Onsager's bound for 19 ions in a quartic trap

19 classical point ions move in three dimensions, each of charge q = 1. A pair at distance r has the energy qq′/r, and the trap gives each particle ρ⁴/4 + 2ρ²/2, where ρ is its distance from the centre. Enclose the lowest energy E₀.

Bounds are rounded outwards (lower ones down, upper ones up). Gaps come from the printed bounds.

Onsager's idea is to smear each charge over a ball of radius a. By Newton's theorem that can only lower the repulsions, and it adds the self-energy 3q²/(5a). The result is a charged fluid, whose energy is convex in its density, so it can't lie below the fluid's equilibrium.

Averaging over the ball takes ρ² to ρ² + (3/5)a² and ρ⁴ to ρ⁴ + 2a²ρ² + (3/7)a⁴. With a = 0.6 (the best in a scan by steps of 0.01), a ball in the well W = ρ⁴/4 + 1.64ρ²/2 thus has the true trap energy plus 0.19101. In equilibrium Gauss's law puts the charge y = ρ²W′ = ρ⁵ + 1.64ρ³ within ρ, so the fluid runs from ρ = 0 to R = 1.63802, where y = 19. Its energy ∫ (y/ρ + W) dy is the rise of 0.694444ρ⁹ + 2.63571ρ⁷ + 2.42064ρ⁵ between them, which is 170.89 with the unrounded edges and coefficients. Correcting 19 trap energies, and removing 19 self-energies of 1.0000, gives E₀ ≥ 148.26. These other radii do worse:
a | coefficient of ρ²/2 | outer edge | self-energy | lower bound
0.3 | 1.91 | 1.614 | 2 | 136.4
0.4 | 1.84 | 1.62 | 1.5 | 144.0
0.5 | 1.75 | 1.628 | 1.2 | 147.3
0.7 | 1.51 | 1.65 | 0.8571 | 147.6
0.8 | 1.36 | 1.664 | 0.75 | 145.9
1 | 1 | 1.698 | 0.6 | 140.2
In every row, the inner edge is 0.

The best of 300 numerical descents gives 148.26 ≤ E₀ ≤ 149.35. Its particles lie at these ρ:
fluid | crystal | 2a | median distance to the nearest particle
0.00–1.64 | 19 at 1.25–1.26 | 1.20 | 0.98

Overlapping balls account for 5.5% of the gap (uncertified, from unrounded values): 44 pairs within 1.20, the closest at 0.96. The rest is the smeared crystal's energy above the fluid's. Relative to the correlation energy, 27.55, by which the crystal undercuts the 176.90 of a fluid in the true trap, the gap is 4.0%.